Raising a lower bound with batches of operators: 8 electrons in 7 orbitals of the molecule N=C=C=O with its N–C2–C3–O dihedral at 115°

The molecule C₂HNO (SMILES N=C=C=O, with its heavy atoms numbered from the left), turned about its C2–C3 bond so that the dihedral N–C2–C3–O is 115° (from 180°). Bond lengths in Å: N–C2 1.24; C2–C3 1.31. We keep 8 electrons in 7 localized RHF/6-31G orbitals, and freeze the other 20. Filled in the mean field: 1 = σ(C2–C3), 2 = p(O), 3 = π(N–C2), 4 = π(C2–C3). Empty: 5 = π*(N–C2), 6 = π*(C2–C3), 7 = σ*(C2–C3).

Let a_p and b_p remove an up and a down electron from orbital p, and E_pq = a_p†a_q + b_p†b_q. Then H = Σ h_pq E_pq + ½ Σ (pq|rs) (E_pq E_rs − δ_qr E_ps) is defined by these rounded integrals, with h_pq = h_qp and (pq|rs) = (qp|rs) = (rs|pq). Any others are set to zero. That can drop small repulsion integrals, apart from their mean field, which we add to h. With that and the rounding, this H is only a model of the active space. Energies are in millihartree.
h11 = −4113, h22 = −2862, h33 = −2825, h44 = −3201, h55 = −2603, h66 = −2867, h77 = −2762, h12 = −55, h13 = −29, h14 = 13, h16 = 82, h17 = −41, h23 = −2, h24 = −114, h25 = −5, h26 = 161, h27 = 46, h34 = −5, h35 = 420, h46 = −3, h47 = −54, h56 = −18, h57 = −12, h67 = −14
(11|11) = 742, (11|22) = 307, (11|33) = 382, (11|44) = 525, (11|55) = 419, (11|66) = 502, (11|77) = 695, (22|22) = 709, (22|33) = 193, (22|44) = 286, (22|55) = 201, (22|66) = 381, (22|77) = 317, (33|33) = 484, (33|44) = 359, (33|55) = 505, (33|66) = 338, (33|77) = 400, (44|44) = 491, (44|55) = 388, (44|66) = 460, (44|77) = 521, (55|55) = 549, (55|66) = 363, (55|77) = 442, (66|66) = 481, (66|77) = 516, (77|77) = 704
(13|13) = 26, (14|14) = 75, (15|15) = 30, (16|16) = 31, (17|17) = 140, (24|24) = 14, (26|26) = 74, (27|27) = 8, (34|34) = 12, (35|35) = 155, (36|36) = 7, (37|37) = 15, (45|45) = 16, (46|46) = 134, (47|47) = 30, (56|56) = 10, (57|57) = 27, (67|67) = 47
(11|12) = 17, (11|13) = 6, (11|14) = −13, (11|16) = −27, (11|17) = −8, (11|24) = 10, (11|26) = −68, (11|27) = −23, (11|35) = −120, (11|46) = −10, (11|47) = 28, (22|13) = 6, (22|14) = −7, (22|16) = −8, (22|17) = −45, (22|24) = 15, (22|25) = 5, (22|26) = 135, (22|27) = 23, (22|35) = −33, (22|46) = −76, (22|67) = 42, (33|14) = 5, (33|16) = −7, (33|17) = 60, (33|24) = −18, (33|26) = −43, (33|35) = 27, (33|46) = 70, (33|67) = −31, (44|14) = 9, (44|16) = 10, (44|17) = 15, (44|26) = −61, (44|27) = −15, (44|35) = −89, (44|46) = 29, (44|47) = 24, (55|14) = 14, (55|16) = −7, (55|17) = 81, (55|24) = −22, (55|26) = −48, (55|27) = −5, (55|35) = 15, (55|46) = 86, (55|67) = −31, (66|14) = −7, (66|17) = −20, (66|24) = 12, (66|26) = −33, (66|27) = −10, (66|35) = −67, (66|46) = −21, (66|47) = 11, (66|67) = 8, (77|12) = 16, (77|13) = 5, (77|14) = −8, (77|16) = −27, (77|17) = 6, (77|24) = 7, (77|26) = −68, (77|27) = −22, (77|35) = −117, (77|47) = 16
(12|16) = −9, (12|17) = −7, (12|46) = −5, (12|47) = −5, (13|15) = −26, (13|34) = 5, (13|37) = 13, (13|45) = −9, (13|57) = −23, (14|16) = −7, (14|17) = 25, (14|24) = −12, (14|27) = −10, (14|35) = −15, (14|46) = 46, (14|67) = 40, (15|34) = −7, (15|37) = −17, (15|45) = 11, (15|57) = 26, (16|47) = 23, (16|67) = −8, (17|24) = −28, (17|27) = 9, (17|35) = −34, (17|46) = 97, (17|47) = −5, (17|67) = −28, (24|26) = −5, (24|35) = 6, (24|46) = −40, (24|67) = 6, (26|27) = 17, (26|35) = 12, (26|46) = −10, (26|67) = 7, (27|35) = 5, (27|67) = −10, (34|36) = 6, (34|45) = −12, (34|56) = −9, (34|57) = −5, (35|46) = −28, (35|47) = −9, (35|67) = −5, (36|45) = −8, (36|56) = −5, (37|45) = −5, (37|57) = −18, (45|56) = 10, (45|57) = 8, (46|67) = −15

E₀ is the lowest energy of this finite-basis H for 8 electrons with total spin 0. ⟨H⟩ is linear in the moments γ_pq = ⟨E_pq⟩ and Γ(pq|rs) = ⟨E_pq E_rs⟩ − δ_qr γ_ps, the spin-free one- and two-electron reduced density matrices (RDMs). As H is real, we can take the state to be real, with γ_pq = γ_qp and Γ(pq|rs) = Γ(rs|pq) = Γ(qp|sr). Minimizing ⟨H⟩ over all values of the moments that meet a chosen set of necessary conditions is a semidefinite program, and gives a lower bound (the variational 2-RDM method, or bootstrap).

Our operators are the excitations E_pq, the triplet excitations M_pq = √6 b_p†a_q, the singlet pairs S_pq = b_q a_p + b_p a_q, the triplet pairs T_pq = √6 a_q a_p, the hole pairs S† and T†, and c_p = √2 a_p and c†. The square roots only clear fractions. Averaging a state over all directions of its spin leaves γ and Γ unchanged, so we always do so, for trial states too. Then γ and Γ determine the averages of our operators' products.

The N-representability conditions that we impose are:
- Sum rules, two for the number of electrons and one for the total spin: Σ γ_pp = 8, Σ_r Γ(pq|rr) = 7γ_pq and Σ_r Γ(pr|rq) = −2γ_pq.
- Box bounds: 0 ≤ γ_pp ≤ 2, 0 ≤ Γ(pp|qq) ≤ 4, and any other γ is within ±1 and Γ within ±2.
- ⟨A†A⟩ ≥ 0 for each single operator A above.
- The square O†O has ⟨O†O⟩ ≥ 0 for every real combination O of the operators in a chosen basis, so that their moment matrix ⟨A†B⟩ is positive semidefinite. It has a block for each type of operator, and the constant 1 counts as type E. Complete blocks give the P (S, T), Q (S†, T†) and G (E, M) conditions.

This H is small enough to diagonalize, so we do that first. To make a trial state, we take the main kets of the exact lowest state, and optimize and round their amplitudes. This trial state, which we don't normalize, gives an upper bound. In its kets, pq creates the singlet pair a_p†b_q† + a_q†b_p†, and pp creates a_p†b_p†.
ψ = 200|11 22 33 44⟩ − 38|11 22 44 55⟩ − 30|11 22 33 66⟩ − 10|11 33 44 66⟩ − 9|22 33 44 77⟩ + 6|11 22 55 66⟩ − 6|11 24 33 66⟩ − 5|11 22 34 56⟩ − 5|17 22 33 46⟩ − 4|11 22 33 46⟩ + 4|14 22 33 67⟩ − 3|13 22 44 57⟩ − 2|11 22 33 47⟩ − 2|11 22 33 55⟩ − 2|11 22 33 77⟩ − 2|11 26 35 44⟩ − 2|11 33 44 67⟩ + 2|11 44 55 66⟩ − 2|16 22 33 44⟩ − 2|22 33 44 55⟩ − 2|22 33 44 66⟩ + 2|22 33 66 77⟩ + 2|22 44 55 77⟩ − |11 22 34 57⟩ + |11 22 46 55⟩ + |11 24 55 66⟩ + |13 22 57 66⟩ + |14 22 33 55⟩ − |14 22 55 67⟩ − |17 22 33 66⟩ + |17 22 46 55⟩ − |17 24 33 66⟩
Its energy is U ≈ −15700.243, and its correlation energy, counted from its first ket, is 78. The orbitals hold 1.99, 1.99, 1.93, 1.94, 0.07, 0.06 and 0.01 electrons, each rounded separately. By the gap we mean U minus the lower bound, and by a gain or loss a rise or fall of the lower bound. We also solve with complete blocks beforehand, and use that bound and E₀ to judge our progress and decide when to stop.

We start with these operators in the basis:
Complete blocks: M, S, T, T†
The bound is then −16002.

For a large molecule, one solve for each operator is too slow, so here we add batches of up to 7. A candidate is an operator or small group that would give its block a negative eigenvalue at the minimizer, and its square is that of the lowest eigenvector. In each round we shortlist up to 80 candidates, by cheap estimates that use ψ. Choices are made before rounding, and ties or very near ties are broken arbitrarily. Gains, losses and computed bounds follow from the rounded gaps, so a very small gain or loss shows as zero. Moments, matrix entries, weights and other diagnostics are each rounded from unrounded values, so they can disagree in the last digits, or show as zero when small. Numbers are computed in floating point unless they are called proved. Proved bounds are rounded outwards, and the windows between them come from the printed numbers, as do percentages. By the minimizer we mean the optimal moments, taken near their analytic centre if they aren't unique.

If a square averages to −v at the minimizer, forcing it up to zero should raise the bound by about kv²/2, where k is its stiffness. A new operator often gains more than that, since it allows other squares too. One extra solve gives the stiffness of every square: 1/k = gᵀ(∇²Φ)⁻¹g, where g is the gradient of that average with respect to the independent moments, and Φ = −μ Σ log det is the interior-point solver's barrier, summed over the blocks and scalar inequalities, at the central path's point with μ = gap/200.

Candidates can overlap, if they push the minimizer the same way. With C_ij = g_iᵀ(∇²Φ)⁻¹g_j, the overlap of two is C_ij/√(C_ii C_jj), and a batch's joint estimate is the maximum of w·v − wᵀCw/2 over weights w ≥ 0. We fill batches in several ways: by violation per operator, by estimate per operator, by whatever adds most to the joint estimate per operator, and by estimate within each of the two most promising blocks, if that gives a full batch that is new. To offset the factors √6, we divide the violations in blocks M, T and T† by 3 before comparing them. We then solve again for each batch and keep the best. The gains of single candidates and pairs are shown only for comparison, and the pairs are mostly those with the lowest and highest overlaps.

The dual solution is a certificate: it writes ⟨H⟩ as the bound plus nonnegative terms, such as weighted squares. A term's slack is its value in ψ, so the slacks add up to the gap and show where the bound, or ψ, falls short. In a tight certificate, an operator's square can therefore have a large weight only if the operator nearly annihilates ψ. A certificate's split into squares isn't unique, so squares that we quote in different places can come from different splits.

Round 1. The gap is 302.
Slack in each block or other part of the certificate, leaving out any that rounds to zero: single operators 10, M 104, S 130, T 12, T† 46.
Terms with most slack, taking at most one from each block: the square of S46 − 0.96 S26 + 0.89 S17 − 0.62 S66 + … with weight 30 has 39; the square of T14† − 0.65 T16† − 0.31 T67† + 0.27 T17† + … with weight 50 has 24.
The off-diagonal moments that lower the minimizer's energy most, relative to ψ, are Γ(17|46) = −0.75 (−0.14 in ψ; coefficient 194 in ⟨H⟩, counting every term with this moment), Γ(22|26) = −0.26 (0.00 in ψ; coefficient 270 in ⟨H⟩), Γ(35|44) = 0.36 (0.00 in ψ; coefficient −178 in ⟨H⟩) and Γ(11|35) = 0.23 (0.00 in ψ; coefficient −240 in ⟨H⟩).
The candidates in any of the batches:
add | lowest eigenvector of the enlarged matrix | eigenvalue −v | eigenvector's square in ψ | k | kv²/2 | gain
E17, E46, E64 | 0.7 E17 + 0.5 E46 + 0.5 E64 | −0.45 | 0.24 | 480 | 49 | 52
E17, E46, E64, E71 | 0.6 E17 + 0.6 E46 + 0.4 E64 + 0.3 E71 | −0.70 | 0.28 | 280 | 69 | 69
E17, E64 | 0.9 E17 + 0.4 E64 | −0.24 | 0.29 | 500 | 14 | 20
E22, E26, E33 | 0.6 E33 − 0.6 E22 − 0.5 E26 | −0.18 | 0.058 | 420 | 7 | 11
S22†, S26† | 0.7 S22† + 0.7 S26† | −0.72 | 0.006 | 510 | 132 | 85
S24†, S46† | 0.9 S46† − 0.5 S24† | −0.17 | 0.007 | 620 | 9 | 11
S33†, S35† | 0.7 S33† + 0.7 S35† | −0.65 | 0.070 | 200 | 42 | 30
S33†, S35†, S55† | 0.8 S33† + 0.6 S35† + 0.2 S55† | −0.84 | 0.039 | 190 | 67 | 62
Some pairs of them:
one | other | overlap | gain from both
E17, E46, E64 | S24†, S46† | 0.09 | 57
E17, E46, E64, E71 | S22†, S26† | −0.06 | 154
E17, E46, E64, E71 | S24†, S46† | 0.05 | 76
E22, E26, E33 | S22†, S26† | 0.28 | 85
The batches:
filled by | candidates | sum of estimates | joint estimate | gain
most violated | S22†, S26†; S33†, S35†; E17, E46, E64 | 223 | 221 | 149
highest estimates | S22†, S26†; S33†, S35†, S55†; E17, E64 | 213 | 212 | 147
best joint estimate | S22†, S26†; S33†, S35†, S55†; E17, E64 | 213 | 212 | 147
block S† only | S22†, S26†; S33†, S35†, S55†; S24†, S46† | 208 | 201 | 127
block E only | E17, E46, E64, E71; E22, E26, E33 | 76 | 73 | 115
We keep E17, E46, E64, S22†, S26†, S33† and S35†.

Round 2. The gap is 152.5.
Slack by part: single operators 2, E 17, M 66, S 44, S† 4, T 4, T† 16.
Terms with most slack: the square of E17 + 0.63 E46 + 0.38 E64 with weight 157 has 17; the square of S55 + 0.64 S77 + 0.45 S66 + 0.4 S67 + … with weight 40 has 14; the square of M36 + 0.7 M37 + 0.49 M57 − 0.34 M32 + … with weight 24 has 11.
The candidates in any of the batches:
add | eigenvector | −v | in ψ | k | kv²/2 | gain
E22, E33 | 0.5 E33 − 0.5 E22 + 0.5 E46 + 0.5 E17 + … | −0.38 | 0.10 | 210 | 15 | 25.3
E35 | 0.6 E35 − 0.5 E46 − 0.4 E17 − 0.4 E64 | −0.22 | 0.22 | 330 | 8.0 | 13.6
E35, E53 | 0.6 E35 − 0.5 E46 + 0.4 E53 − 0.3 E64 + … | −0.58 | 0.22 | 160 | 27 | 26.4
E55 | 0.7 E17 + 0.5 E46 + 0.4 E55 + 0.3 E64 | −0.12 | 0.090 | 540 | 3.9 | 12.1
E66 | 0.8 E17 + 0.4 E46 + 0.3 E64 − 0.2 E66 | −0.040 | 0.062 | 2700 | 2.2 | 6.3
E71 | 0.7 E17 + 0.6 E46 + 0.3 E64 + 0.2 E71 | −0.11 | 0.094 | 4300 | 26 | 18.2
S11† | 0.6 S11† − 0.6 S35† + 0.6 S33† + … | −0.11 | 0.051 | 170 | 1.0 | 2.4
S24† | 0.7 S26† − 0.6 S24† − 0.3 S22† + … | −0.16 | 0.001 | 240 | 3.1 | 6.6
S27† | 0.7 S22† + 0.5 S26† + 0.4 S27† + 0.07 S33† + … | −0.054 | 0.0074 | 720 | 1.0 | 3.8
S44† | 0.6 S22† + 0.6 S44† − 0.4 S26† − 0.2 S35† + … | −0.23 | 0.063 | 120 | 3.2 | 7.9
S44†, S66† | 0.7 S22† + 0.6 S44† + 0.3 S66† + 0.1 S33† + … | −0.53 | 0.10 | 100 | 14 | 24.8
S46† | 0.7 S22† − 0.7 S46† + 0.2 S35† − 0.1 S33† + … | −0.21 | 0.017 | 160 | 3.5 | 5.8
S55† | 0.9 S33† + 0.3 S55† + 0.2 S35† + … | −0.43 | 0.10 | 270 | 25 | 18.3
S66† | 0.9 S22† + 0.2 S66† + 0.2 S26† + 0.04 S33† + … | −0.19 | 0.13 | 520 | 9.4 | 15.7
Some pairs of them:
one | other | overlap | gain from both
E35, E53 | E55 | −0.25 | 43.9
E55 | S24† | −0.01 | 17.4
S44† | S46† | 0.58 | 10.1
S44†, S66† | S46† | 0.66 | 25.1
The batches:
filled by | candidates | sum of estimates | joint estimate | gain
most violated | S55†; E35, E53; S44†, S66†; S46†; S24† | 72.6 | 64 | 75.3
highest estimates | S55†; E71; E35, E53; S66†; E22, E33 | 102.4 | 92 | 92.4
best joint estimate | S55†; E71; E35; S66†; E55; E22, E33 | 87.3 | 93 | 96.4
block E only | E71; E35, E53; E22, E33; E55; E66 | 74.1 | 87 | 97.4
block S† only | S55†; S66†; S46†; S44†; S24†; S11†; S27† | 46.2 | 43 | 49.8
We keep E22, E33, E35, E53, E55, E66 and E71. To see why E33 and E22 go together, note that E33|11 22 33 44⟩ = E22|11 22 33 44⟩. So this ket of ψ is annihilated by E33 − E22. Its square averages to 0.15 in ψ, against 3.8 for E33 alone. The new certificate has E22 in the square of E46 + 0.95 E33 − 0.93 E22 + 0.26 E64 + …, with weight 53, and its cross terms with E22 supply −125 of the coefficient −152 of Γ(22|46) in ⟨H⟩.

Round 3. The gap is 55.1.
Slack by part: E 7, M 30, S 9, S† 2, T 1, T† 6.
Terms with most slack: the square of E17 + 0.78 E46 + 0.3 E55 + 0.28 E33 + … with weight 174 has 5; the square of M37 + 0.64 M36 + 0.54 M57 + 0.39 M34 + … with weight 23 has 5; the square of S66 + 0.9 S77 + 0.87 S67 + 0.75 S55 + … with weight 23 has 4.4.
Off the diagonal, the energy is lowered most by Γ(11|35) = 0.11 (0.00 in ψ; coefficient −240 in ⟨H⟩), Γ(35|44) = 0.12 (0.00 in ψ; coefficient −178 in ⟨H⟩), Γ(17|17) = −0.21 (−0.09 in ψ; coefficient 140 in ⟨H⟩) and Γ(46|46) = −0.40 (−0.29 in ψ; coefficient 134 in ⟨H⟩).
The candidates in any of the batches:
add | eigenvector | −v | in ψ | k | kv²/2 | gain
1 | 0.4 E33 + 0.4 E35 + 0.4 E55 − 0.7 + … | −0.017 | 0.0033 | 24000 | 3.5 | 7.7
E11 | 0.6 E11 − 0.6 E35 − 0.4 E33 − 0.3 E55 + … | −0.035 | 0.011 | 1700 | 1.0 | 3.1
E14 | 0.6 E14 + 0.6 E46 − 0.4 E35 + 0.2 E17 + … | −0.040 | 0.020 | 1600 | 1.3 | 3.7
E26 | 0.8 E26 + 0.6 E35 + 0.3 E53 − 0.06 E46 + … | −0.17 | 0.076 | 210 | 3.0 | 3.9
E41 | 0.6 E46 + 0.4 E41 − 0.4 E35 + 0.3 E17 + … | −0.028 | 0.029 | 1400 | 0.5 | 3.1
E44 | 0.6 E44 − 0.5 E33 − 0.4 E55 − 0.3 E35 + … | −0.077 | 0.015 | 630 | 1.9 | 4.0
E47 | 0.7 E47 − 0.6 E35 − 0.2 E53 − 0.2 E55 + … | −0.046 | 0.018 | 320 | 0.3 | 0.7
E62 | 0.9 E35 + 0.2 E62 + 0.2 E53 − 0.1 E46 + … | −0.12 | 0.11 | 320 | 2.3 | 4.5
S11† | 0.7 S11† − 0.7 S35† + 0.2 S33† + 0.1 S22† + … | −0.060 | 0.014 | 620 | 1.1 | 1.7
S14† | 0.7 S14† − 0.7 S35† + 0.1 S33† + 0.08 S26† + … | −0.030 | 0.0077 | 970 | 0.4 | 1.1
S27† | 0.7 S22† + 0.7 S26† + 0.4 S27† + 0.07 S33† + … | −0.0092 | 0.0061 | 2700 | 0.1 | 0.7
S44†, S66† | 0.7 S44† + 0.6 S22† + 0.2 S66† + 0.2 S33† + … | −0.25 | 0.042 | 200 | 6.3 | 10.9
S55† | 0.9 S33† + 0.2 S35† + 0.2 S55† + … | −0.15 | 0.008 | 410 | 4.6 | 6.8
S66† | S22† + 0.1 S66† + 0.1 S26† + 0.1 S33† + … | −0.079 | 0.041 | 890 | 2.8 | 5.5
S67† | 0.9 S22† + 0.3 S26† + 0.08 S67† + 0.04 S33† + … | −0.0086 | 0.015 | 4900 | 0.2 | 0.8
Some pairs of them:
one | other | overlap | gain from both
E14 | E41 | 0.73 | 4.8
E26 | E62 | 0.67 | 6.8
E26 | S66† | −0.13 | 11.1
S11† | S14† | −0.18 | 2.8
The batches:
filled by | candidates | sum of estimates | joint estimate | gain
most violated | E26; S55†; S44†, S66†; E62; E44; S11† | 19.2 | 14 | 29.4
highest estimates | S55†; 1; E26; S44†, S66†; E62; E44 | 21.6 | 15 | 29.1
best joint estimate | S55†; E62; S66†; 1; E26; E47; E44 | 18.4 | 15 | 27.8
block S† only | S55†; S44†, S66†; S11†; S14†; S67†; S27† | 12.7 | 11 | 24.5
block E only | 1; E26; E62; E44; E14; E11; E41 | 13.5 | 10 | 23.0
We keep E26, E44, E62, S11†, S44†, S55† and S66†. The sum E44 + E66 counts the electrons in π(C2–C3) and π*(C2–C3) together, and that number fluctuates much less than its parts: its variance is 0.014 in ψ, against 0.10 for E44 alone. The new certificate has E44 in the square of E46 + 0.83 E35 + 0.79 E33 − 0.54 E44 − 0.53 E66 + 0.13 E53 + …, with weight 34, and its cross terms with E44 supply −35 of the coefficient −178 of Γ(35|44) in ⟨H⟩.

Round 4. The gap is 25.71.
Slack by part: E 3.6, M 11.5, S 4.7, S† 1.1, T 1.7, T† 3.1.
Terms with most slack: the square of E17 + 0.63 E46 − 0.26 E35 + 0.24 E55 + … with weight 240 has 2.7; the square of M17 − 0.31 M47 + 0.31 M46 − 0.24 M37 + … with weight 57 has 2.6; the square of S67 + 0.61 S17 + 0.44 S55 + 0.41 S46 + … with weight 53 has 1.2.
Off the diagonal, the energy is lowered most by γ35 = −0.018 (−0.001 in ψ; coefficient 840 in ⟨H⟩), Γ(17|17) = −0.17 (−0.09 in ψ; coefficient 140 in ⟨H⟩) and Γ(17|46) = −0.170 (−0.136 in ψ; coefficient 194 in ⟨H⟩).
The candidates in any of the batches:
add | eigenvector | −v | in ψ | k | kv²/2 | gain
1 | 0.6 E35 + 0.2 E26 + 0.2 E22 − 0.7 + … | −0.0039 | 0.0033 | 52000 | 0.40 | 2.65
E11 | 0.6 E35 − 0.5 E11 + 0.5 E26 + 0.3 E22 + … | −0.019 | 0.011 | 3300 | 0.60 | 1.35
E14 | 0.6 E46 + 0.5 E14 − 0.3 E35 + 0.3 E55 + … | −0.0082 | 0.0062 | 3100 | 0.10 | 0.60
E27 | 0.8 E27 + 0.6 E35 + 0.2 E53 + 0.2 E26 + … | −0.058 | 0.019 | 380 | 0.64 | 1.29
E42 | 0.8 E17 − 0.4 E42 + 0.3 E46 − 0.2 E22 + … | −0.012 | 0.0082 | 3800 | 0.27 | 1.03
E47 | 0.7 E47 − 0.6 E35 − 0.2 E53 − 0.1 E55 + … | −0.056 | 0.013 | 340 | 0.53 | 0.89
E72 | 0.9 E35 + 0.4 E26 + 0.2 E53 + 0.1 E72 + … | −0.022 | 0.027 | 1800 | 0.44 | 1.11
E74 | E35 + 0.2 E53 + 0.1 E17 − 0.09 E74 + … | −0.017 | 0.022 | 1500 | 0.22 | 0.61
S14† | 0.7 S14† + 0.6 S33† − 0.4 S35† + 0.1 S55† + … | −0.047 | 0.0063 | 420 | 0.46 | 0.63
S16† | 0.7 S16† + 0.5 S44† − 0.4 S35† − 0.2 S26† + … | −0.011 | 0.0038 | 1700 | 0.10 | 0.20
S17† | 0.6 S17† + 0.5 S22† − 0.4 S35† − 0.3 S11† + … | −0.0062 | 0.0051 | 3500 | 0.07 | 0.26
S27† | 0.6 S26† + 0.6 S27† + 0.5 S22† + 0.1 S33† + … | −0.0078 | 0.0024 | 3800 | 0.12 | 0.42
S46† | 0.7 S33† + 0.7 S46† + 0.2 S26† + 0.1 S55† + … | −0.021 | 0.0050 | 200 | 0.04 | 0.11
S47† | 0.7 S11† − 0.6 S35† + 0.4 S44† + 0.3 S47† + … | −0.0048 | 0.010 | 5100 | 0.06 | 0.27
S67† | 0.9 S22† − 0.3 S33† + 0.1 S44† + 0.09 S67† + … | −0.015 | 0.011 | 3300 | 0.37 | 1.19
S77† | 0.9 S11† + 0.4 S44† + 0.2 S33† + 0.09 S77† + … | −0.027 | 0.010 | 3200 | 1.2 | 1.27
Some pairs of them:
one | other | overlap | gain from both
E11 | S27† | 0.04 | 1.73
E14 | S14† | −0.27 | 1.43
E27 | E72 | 0.65 | 1.64
E47 | E74 | 0.72 | 1.10
The batches:
filled by | candidates | sum of estimates | joint estimate | gain
most violated | E27; E47; S14†; S77†; E72; S46†; E11 | 3.91 | 3.5 | 5.90
highest estimates | S77†; E27; E11; E47; S14†; E72; S67† | 4.24 | 3.7 | 7.16
best joint estimate | S77†; S14†; E27; E47; 1; E42; E14 | 3.60 | 4.1 | 8.23
block S† only | S77†; S14†; S67†; S27†; S16†; S17†; S47† | 2.38 | 2.4 | 5.27
block E only | E27; E11; E47; E72; 1; E42; E74 | 3.10 | 2.4 | 7.15
We keep the constant, E14, E27, E42, E47, S14† and S77†. Since E42 puts an electron into the nearly full π(C2–C3), it nearly annihilates ψ, and its square averages to only 0.057 there.

Round 5. The gap is 17.48.
Terms with most slack: the square of E17 + 0.75 E46 − 0.42 E22 + 1.18 + … with weight 193 has 1.7; the square of M17 − 0.34 M35 + 0.31 M46 − 0.2 M44 + … with weight 78 has 1.6.
The candidates in any of the batches:
add | eigenvector | −v | in ψ | k | kv²/2 | gain
E16 | 0.7 E16 + 0.5 E35 − 0.2 E46 + 0.2 E47 + … | −0.017 | 0.0036 | 430 | 0.06 | 0.77
E24 | 0.7 E35 + 0.6 E24 − 0.2 E17 − 0.2 E26 + … | −0.011 | 0.0026 | 1300 | 0.08 | 0.40
E31, E57 | 0.9 E57 − 0.4 E31 + 0.1 E44 + 0.07 E66 + … | −0.013 | 0.011 | 4000 | 0.34 | 0.64
E41, E67 | 0.7 E67 − 0.5 E35 + 0.5 E41 − 0.2 E33 + … | −0.022 | 0.0030 | 1700 | 0.41 | 2.27
E43, E65 | 0.7 E43 − 0.7 E65 + 0.09 E66 − 0.07 E27 + … | −0.021 | 0.030 | 820 | 0.18 | 0.23
E74 | 0.7 E35 − 0.6 E47 − 0.2 E27 − 0.04 E74 + … | −0.0034 | 0.0042 | 12000 | 0.07 | 0.34
E76 | 0.7 E14 + 0.4 E76 − 0.4 E35 − 0.2 E33 + … | −0.016 | 0.0040 | 3300 | 0.42 | 1.50
S12† | 0.7 S12† − 0.5 S44† + 0.4 S33† − 0.3 S22† + … | −0.013 | 0.0010 | 390 | 0.03 | 0.09
S16† | 0.7 S35† − 0.7 S16† + 0.2 S22† − 0.1 S44† + … | −0.0078 | 0.0036 | 1300 | 0.04 | 0.08
S17† | 0.7 S35† − 0.5 S17† − 0.4 S33† − 0.3 S14† + … | −0.0044 | 0.0051 | 5300 | 0.05 | 0.18
S24† | 0.7 S24† + 0.5 S33† + 0.4 S35† + 0.2 S22† + … | −0.012 | 0.0032 | 210 | 0.02 | 0.13
S27† | 0.6 S27† + 0.5 S33† + 0.5 S26† + 0.4 S22† + … | −0.0094 | 0.0027 | 2400 | 0.11 | 0.41
S46† | 0.7 S46† + 0.6 S33† − 0.4 S11† + 0.2 S14† + … | −0.023 | 0.0054 | 340 | 0.09 | 0.24
S67† | 0.7 S14† + 0.7 S22† + 0.1 S67† − 0.08 S33† + … | −0.022 | 0.0061 | 4000 | 1.0 | 1.26
Some pairs of them:
one | other | overlap | gain from both
E41, E67 | E76 | 0.33 | 3.01
E74 | E76 | −0.09 | 1.99
S12† | S46† | −0.01 | 0.34
S16† | S46† | 0.21 | 0.30
The batches:
filled by | candidates | sum of estimates | joint estimate | gain
most violated | S46†; S67†; E16; E76; S12†; S24†; E24 | 1.70 | 1.6 | 4.01
highest estimates | S67†; E76; E41, E67; E31, E57; S27† | 2.28 | 1.7 | 4.69
best joint estimate | S67†; E76; E74; E41, E67; S46†; E24 | 2.07 | 1.8 | 5.12
block S† only | S67†; S27†; S46†; S17†; S16†; S12†; S24† | 1.34 | 1.3 | 2.48
block E only | E76; E41, E67; E31, E57; E43, E65 | 1.35 | 1.2 | 4.02
We keep E24, E41, E67, E74, E76, S46† and S67†.

Round 6. The gap is 12.36.
Slack by part: single operators 0.1, E 3.2, M 4.0, S 2.0, S† 1.3, T 0.3, T† 1.5.
Terms with most slack: the square of E17 + 0.7 E46 − 0.4 E35 + 0.59 + … with weight 217 has 1.4; the square of M17 + 0.61 M11 + 0.5 M77 + 0.42 M46 + … with weight 61 has 0.9; the square of S11† + 0.57 S14† + 0.5 S44† − 0.45 S35† + … with weight 56 has 0.8.
Off the diagonal, the energy is lowered most by γ35 = −0.013 (−0.001 in ψ; coefficient 840 in ⟨H⟩), γ26 = −0.015 (−0.002 in ψ; coefficient 322 in ⟨H⟩) and Γ(17|46) = −0.156 (−0.136 in ψ; coefficient 194 in ⟨H⟩).
The candidates in any of the batches:
add | eigenvector | −v | in ψ | k | kv²/2 | gain
E11 | 0.4 E55 + 0.4 E33 − 0.4 E22 + 0.3 E11 + … | −0.0036 | 0.0023 | 17000 | 0.11 | 0.37
E13, E75 | 0.8 E13 − 0.4 E75 + 0.3 E46 + 0.2 E14 + … | −0.011 | 0.011 | 2100 | 0.13 | 0.22
E16 | 0.7 E16 + 0.5 E35 − 0.3 E46 + 0.2 E27 + … | −0.015 | 0.0042 | 300 | 0.03 | 0.78
E31, E57 | 0.9 E57 − 0.4 E31 − 0.2 E67 + 0.2 E24 + … | −0.014 | 0.010 | 3000 | 0.29 | 0.60
E34, E43, E56, E65 | 0.5 E43 + 0.5 E56 − 0.5 E65 − 0.5 E34 + … | −0.031 | 0.029 | 480 | 0.23 | 0.32
E72 | 0.7 E35 + 0.4 E26 + 0.4 E17 + 0.04 E72 + … | −0.0028 | 0.0042 | 25000 | 0.10 | 0.33
E77 | 0.5 E55 + 0.5 E33 − 0.4 E77 − 0.3 E67 + … | −0.0037 | 0.0025 | 18000 | 0.12 | 0.37
S12† | 0.6 S33† + 0.6 S12† − 0.3 S44† + 0.2 S46† + … | −0.0076 | 0.0020 | 210 | 0.01 | 0.02
S13† | 0.7 S22† − 0.6 S13† + 0.3 S33† − 0.2 S35† + … | −0.0061 | 0.0020 | 570 | 0.01 | 0.01
S16† | 0.6 S16† − 0.5 S35† + 0.3 S22† − 0.3 S14† + … | −0.0036 | 0.0035 | 1600 | 0.01 | 0.05
S17† | 0.6 S17† + 0.5 S46† + 0.4 S26† − 0.3 S35† + … | −0.0064 | 0.0050 | 4900 | 0.10 | 0.34
S24† | 0.7 S24† + 0.6 S33† + 0.3 S35† + 0.2 S11† + … | −0.023 | 0.0029 | 140 | 0.04 | 0.17
S27† | 0.7 S22† + 0.4 S27† + 0.4 S33† + 0.3 S35† + … | −0.0021 | 0.0026 | 5000 | 0.01 | 0.06
S56† | 0.7 S11† + 0.5 S44† + 0.3 S14† + 0.04 S56† + … | −0.0021 | 0.010 | 6900 | 0.02 | 0.04
Some pairs of them:
one | other | overlap | gain from both
E11 | E77 | 0.93 | 0.37
E13, E75 | E31, E57 | 0.45 | 0.94
E72 | S16† | 0.01 | 0.37
S12† | S24† | −0.13 | 0.21
The batches:
filled by | candidates | sum of estimates | joint estimate | gain
most violated | S24†; E16; E34, E43, E56, E65; S12† | 0.31 | 0.30 | 1.28
highest estimates | E31, E57; E77; E11; S17†; E72; S24† | 0.76 | 0.53 | 1.37
best joint estimate | E31, E57; S17†; E72; E11; E16; S24† | 0.67 | 0.57 | 2.03
block E only | E31, E57; E77; E11; E72; E13, E75 | 0.75 | 0.46 | 1.34
block S† only | S17†; S24†; S56†; S27†; S13†; S16†; S12† | 0.20 | 0.17 | 0.73
We keep E11, E16, E31, E57, E72, S17† and S24†.

Round 7. The gap is 10.33.
The candidates in any of the batches:
add | eigenvector | −v | in ψ | k | kv²/2 | gain
E13, E75 | 0.7 E13 + 0.5 E57 − 0.3 E31 − 0.3 E75 + … | −0.010 | 0.010 | 4800 | 0.24 | 0.43
E15 | 0.7 E15 + 0.6 E46 + 0.2 E47 − 0.2 E26 + … | −0.012 | 0.0045 | 390 | 0.03 | 0.07
E21 | 0.6 E67 + 0.5 E21 + 0.4 E41 − 0.3 E35 + … | −0.0021 | 0.0020 | 10000 | 0.02 | 0.12
E34, E56 | 0.6 E56 − 0.6 E34 + 0.4 E57 + 0.2 E16 + … | −0.020 | 0.026 | 1100 | 0.22 | 0.47
E43, E65 | 0.7 E43 − 0.7 E65 − 0.1 E47 + 0.1 E66 + … | −0.016 | 0.029 | 760 | 0.10 | 0.08
E61 | 0.6 E67 − 0.5 E16 + 0.3 E26 − 0.024 E61 + … | −0.00090 | 0.0016 | 56000 | 0.02 | 0.12
S12† | 0.7 S12† + 0.4 S35† + 0.4 S33† − 0.4 S44† + … | −0.0087 | 0.0016 | 320 | 0.01 | 0.04
S15† | 0.6 S14† + 0.5 S15† − 0.4 S26† − 0.3 S22† + … | −0.0025 | 0.0050 | 1300 | <0.01 | 0.01
S23† | 0.7 S23† − 0.5 S44† − 0.3 S24† − 0.2 S22† + … | −0.0065 | 0.0015 | 340 | 0.01 | 0.01
S25† | 0.6 S22† + 0.4 S25† + 0.3 S44† + 0.3 S24† + … | −0.0023 | 0.0027 | 1400 | <0.01 | 0.00
S34† | 0.6 S24† + 0.4 S35† + 0.4 S34† + 0.4 S33† + … | −0.0023 | 0.0033 | 1300 | <0.01 | 0.01
S47† | 0.7 S33† + 0.4 S35† + 0.3 S22† − 0.2 S47† + … | −0.0019 | 0.0050 | 2200 | <0.01 | 0.04
S56† | 0.8 S11† + 0.4 S44† + 0.4 S14† + 0.03 S56† + … | −0.0016 | 0.0081 | 8500 | 0.01 | 0.02
Some pairs of them:
one | other | overlap | gain from both
E13, E75 | E34, E56 | −0.08 | 1.13
E21 | S12† | 0.02 | 0.17
E34, E56 | E43, E65 | 0.65 | 0.63
S23† | S34† | 0.33 | 0.01
The batches:
filled by | candidates | sum of estimates | joint estimate | gain
most violated | E15; E34, E56; S12†; E43, E65; S23† | 0.37 | 0.26 | 0.73
highest estimates | E13, E75; E34, E56; E43, E65; E15 | 0.59 | 0.52 | 1.43
best joint estimate | E13, E75; E34, E56; E61; S56†; E21 | 0.51 | 0.57 | 1.47
block S† only | S12†; S56†; S23†; S47†; S15†; S25†; S34† | 0.03 | 0.04 | 0.17
We keep E13, E21, E34, E56, E61, E75 and S56†.

Round 8. The gap is 8.86.
Slack by part: single operators 0.1, E 4.1, M 2.1, S 0.5, S† 1.1, T 0.1, T† 0.9.
Terms with most slack: the square of E57 + 0.66 E13 − 0.44 E17 + 0.47 + … with weight 62 has 1.2; the square of M11 + 0.77 M35 + 0.55 M44 + 0.51 M77 + … with weight 40 has 0.7; the square of S35† − 0.96 S11† − 0.84 S14† − 0.65 S17† + … with weight 36 has 0.6.
The candidates in any of the batches:
add | eigenvector | −v | in ψ | k | kv²/2 | gain
E12 | 0.7 E14 − 0.3 E12 + 0.3 E76 + 0.2 E56 + … | −0.0015 | 0.0054 | 17000 | 0.02 | 0.09
E15 | 0.7 E15 + 0.5 E46 + 0.3 E47 + 0.2 E16 + … | −0.0065 | 0.0038 | 550 | 0.01 | 0.04
E32 | 0.6 E56 − 0.6 E34 + 0.3 E13 + 0.2 E32 + … | −0.0028 | 0.025 | 5000 | 0.02 | 0.03
E36 | 0.8 E17 + 0.4 E36 + 0.2 E46 − 0.2 E26 + … | −0.0040 | 0.0043 | 1300 | 0.01 | 0.02
E37 | 0.7 E37 − 0.5 E47 − 0.3 E46 + 0.2 E27 + … | −0.0079 | 0.0027 | 800 | 0.02 | 0.07
E43, E65 | 0.5 E43 − 0.5 E65 + 0.5 E56 − 0.4 E34 + … | −0.023 | 0.028 | 1000 | 0.26 | 0.27
E45 | 0.5 E46 − 0.4 E45 − 0.4 E35 + 0.3 E17 + … | −0.0053 | 0.0031 | 1200 | 0.02 | 0.05
S12† | 0.7 S12† + 0.5 S33† − 0.4 S44† − 0.2 S35† + … | −0.0077 | 0.0018 | 160 | <0.01 | 0.03
S16† | 0.7 S35† − 0.7 S16† + 0.1 S14† − 0.08 S17† + … | −0.0068 | 0.0036 | 1700 | 0.04 | 0.08
S23† | 0.7 S23† − 0.6 S11† − 0.4 S44† − 0.08 S66† + … | −0.0078 | 0.0022 | 520 | 0.02 | 0.01
S25† | 0.6 S22† + 0.4 S25† − 0.4 S35† + 0.3 S24† + … | −0.0024 | 0.0028 | 1400 | <0.01 | 0.01
S27† | 0.6 S22† − 0.5 S35† + 0.3 S26† + 0.2 S27† + … | −0.00055 | 0.0018 | 24000 | <0.01 | 0.02
S34† | 0.8 S34† + 0.3 S44† + 0.3 S24† − 0.2 S33† + … | −0.0089 | 0.0035 | 670 | 0.03 | 0.04
S47† | 0.6 S22† + 0.4 S35† + 0.4 S24† − 0.1 S47† + … | −0.00068 | 0.0026 | 17000 | <0.01 | 0.03
Some pairs of them:
one | other | overlap | gain from both
E12 | E15 | −0.04 | 0.14
E32 | E43, E65 | 0.33 | 0.28
E32 | S12† | 0.32 | 0.08
E32 | S23† | 0.06 | 0.04
The batches:
filled by | candidates | sum of estimates | joint estimate | gain
most violated | E43, E65; S34†; E37; S23†; S12†; S16† | 0.37 | 0.34 | 0.48
highest estimates | E43, E65; S16†; S34†; E37; E12; E32 | 0.39 | 0.34 | 0.53
best joint estimate | E43, E65; S16†; E45; E36; E37; S34† | 0.38 | 0.35 | 0.50
block E only | E43, E65; E37; E12; E32; E45; E15 | 0.35 | 0.31 | 0.56
block S† only | S16†; S34†; S23†; S12†; S25†; S47†; S27† | 0.09 | 0.09 | 0.24
We keep E12, E15, E32, E37, E43, E45 and E65. Since E65 takes an electron from the nearly empty π*(N–C2), it nearly annihilates ψ, and its square averages to only 0.074 there. The new certificate has E65 in the square of E55 + E57 + 0.97 E33 − 0.95 E43 + 0.92 E65 + …, with weight 3.8, and its cross terms with E65 supply −6.6 of the coefficient −18 of Γ(34|65) in ⟨H⟩.

With 56 operators added, the bound is −15708.54 and the gap is 8.30. We stop here, because little is left to gain in this way.

Gains from completing one block: E → 0.79; S† → 0.34.
Completing every block, which gives all of P, Q and G, would leave a gap of 7.34. Adding the T1 and T2 conditions as well, ⟨O†O + OO†⟩ ≥ 0 for every cubic O, would leave 1.372.

The sum-of-squares certificate for the conditions that we chose, rounded to rational numbers and verified in exact arithmetic, proves E₀ ≥ −15708.55. These are some of its main squares:
weight | operator | slack
514 | E17 + 0.27 E46 + 0.15 E55 − 0.24 + … | 0.6
219 | E55 + 0.99 E33 + 0.63 E22 − 4.32 + … | 0.4
138 | E46 − 0.32 E35 − 0.26 E22 + 0.87 + … | 0.4
103 | M17 + 0.38 M46 − 0.13 M55 + 0.13 M26 + … | 0.4
60 | S11† + 0.48 S44† + 0.41 S14† + 0.29 S33† + … | 0.3
48 | M35 − 0.23 M55 − 0.21 M33 − 0.19 M53 + … | 0.2
The sum E33 + E55 counts the electrons in π(N–C2) and π*(N–C2) together, and that number fluctuates much less than its parts: its variance is 0.0009 in ψ, against 0.14 for E55 alone.

With the trial state, we have proved −15708.55 ≤ E₀ ≤ −15700.24, a window of 8.31, or 11% of ψ's correlation energy. Our earlier diagonalization gave E₀ ≈ −15701.48, so the lower bound is off by 7.07 and the upper by 1.24.